Certifying the spin gap of the dianion of fulvene in the extended Hubbard model

The neutral parent is C₆H₆, with the SMILES C=C1C=CC=C1. Its six carbons, numbered in that order, have one π orbital each, and the six bonds are 1–2–3–4–5–6 and 2–6. The Hamiltonian is H = −t Σ hᵢⱼ + U Σ nᵢ↑nᵢ↓ + V Σ (nᵢ − 1)(nⱼ − 1), where hᵢⱼ = Σσ (c†ᵢσ cⱼσ + h.c.) hops along a bond. Here t = 1, U = 4 and V = 1 on the bonds, so energies are in units of t.

For eight π electrons in this finite lattice model, E(S) is the lowest energy with total spin S. Which spin lies lowest, and by how much?

Bounds are rounded outwards (lower ones down, upper ones up). Gaps and percentages come from the rounded numbers.

The Hückel levels are −2.1149, −1, −0.6180, 0.2541, 1.6180 and 1.8608, so eight free electrons close a shell below a gap of 1.3639. Atom by atom, the frontier orbitals are (0.75, −0.19, −0.35, 0.28, 0.28, −0.35) at 0.2541 and (0, 0, 0.37, −0.60, 0.60, −0.37) at 1.6180.

S | multiplets | free electrons | E(S) ≤ (numerical eigenvector)
0 | 105 | −6.96 | 2.642
1 | 105 | −5.59 | 3.595
2 | 15 | −3.11 | 5.050

The trial states suggest Δ = E(1) − E(0) ≈ 0.953, but a positive lower bound on Δ needs a lower bound on E(1) above 2.642. We minimize ⟨H⟩ over moments for which ⟨A†B⟩ is a positive semidefinite matrix, and verify the dual solution in interval arithmetic. The sector enters as ⟨A†Z⟩ = 0 for Z = Σnᵢ − 8 and the total Sᶻ − S and S⁺, which annihilate a multiplet's top state. Operators that lead to an impossible sector are set to annihilate the state. Moments are averaged over the symmetry (3↔6, 4↔5). Rung 0 draws A and B from 1, cᵢσ, nᵢ, nᵢ↑nᵢ↓, cᵢ↑cᵢ↓ and the spins Sᵢ, and each later rung adds a family, all together with adjoints, spin-rotated images and i ↔ j.

rung | added | moments | seconds | E(0) ≥ | E(1) ≥ | Δ ≥ | Δ ≤
0 | – | 69 and 123 | 0.2 | 0.685 | 2.166 | −0.476 | 2.910
1 | nᵢ↓cᵢ↑ on the 6 atoms | 94 and 173 | 0.2 | 1.677 | 2.611 | −0.031 | 1.918
2 | c†c and cc on all 15 pairs (the D, Q and G conditions) | 270 and 623 | 3.0 | 2.579 | 3.569 | 0.927 | 1.016
3 | Sᶻᵢcⱼ↑ + S⁻ᵢcⱼ↓ on the 6 bonds | 322 and 727 | 3.4 | 2.579 | 3.569 | 0.927 | 1.016
4 | nᵢcⱼ↑ on the 6 bonds | 413 and 916 | 4.2 | 2.584 | 3.571 | 0.929 | 1.011
5 | c†ⱼ↓cᵢ↑cᵢ↓ on the 6 bonds | 536 and 1162 | 6.2 | 2.599 | 3.573 | 0.931 | 0.996
6 | Sᶻᵢcₖ↑ + S⁻ᵢcₖ↓ on the 7 pairs i, k two bonds apart | 686 and 1524 | 11 | 2.612 | 3.578 | 0.936 | 0.983

Rung 2 is the first to prove Δ > 0, and the last bracket is 4.9% as wide as the expected gap. For the other spins, a certified diagonalization gives E(2) ≥ 5.049. So the ground state is a singlet, and these bounds put every other spin at least 0.936 higher. Here the sectors are small enough for verified Cholesky factorizations of H − E. With the numerical eigenvectors they give 2.6410 ≤ E(0) ≤ 2.6411 and 3.5943 ≤ E(1) ≤ 3.5944, so 0.9532 ≤ Δ ≤ 0.9534. The differences of each rung's two lower bounds, 0.934, 0.990, 0.990, 0.987, 0.974 and 0.966 from rung 1 on, are only estimates. At rung 6, a rotation-invariant mixture with only ⟨S²⟩ ≥ 2 has 686 moments and gives E(1) ≥ 3.276, a loss of 0.302. Keeping Sᶻ = 1 but dropping the condition on S⁺ gives 3.577, a loss of 0.001.

Some uncertified moments at rung 6, beside the symmetry-averaged trial states', are:

moment | S = 0, optimum | S = 0, trial | S = 1, optimum | S = 1, trial
⟨Sᶻ₁⟩ | 0.000 | 0.000 | 0.275 | 0.276
⟨Sᶻ₂⟩ | 0.000 | 0.000 | 0.005 | −0.002
⟨Sᶻ₃⟩ | 0.000 | 0.000 | 0.081 | 0.079
⟨Sᶻ₄⟩ | 0.000 | 0.000 | 0.279 | 0.284
⟨h₁₂⟩ | 1.088 | 1.091 | 1.092 | 1.105
⟨h₂₃⟩ | 1.029 | 1.038 | 0.928 | 0.941
⟨h₃₄⟩ | 1.020 | 1.022 | 0.864 | 0.867
⟨h₄₅⟩ | 1.239 | 1.253 | 0.459 | 0.446
electrons per orbital at −0.6180 | 1.940 | 1.946 | 1.905 | 1.912
electrons per orbital at 0.2541 | 1.890 | 1.909 | 1.058 | 1.052
electrons per orbital at 1.6180 | 0.136 | 0.124 | 0.980 | 0.997
electrons per orbital at 1.8608 | 0.108 | 0.096 | 0.158 | 0.133

For other values of V the first rungs give these lower bounds on Δ.

V | E(0) ≤ | E(1) ≤ | difference | rung 1 | rung 2 | rung 3 | rung 4 | rung 5 | rung 6
0 | 2.908 | 3.614 | 0.706 | 0.242 | 0.703 | 0.703 | 0.703 | 0.703 | 0.703
0.5 | 2.824 | 3.641 | 0.817 | 0.084 | 0.805 | 0.805 | 0.805 | 0.806 | 0.809
2 | 1.750 | 2.992 | 1.242 | −0.110 | 1.218 | 1.218 | 1.220 | 1.222 | 1.224
4 | −3.119 | −1.226 | 1.893 | 0.593 | 1.885 | 1.885 | 1.887 | 1.888 | 1.890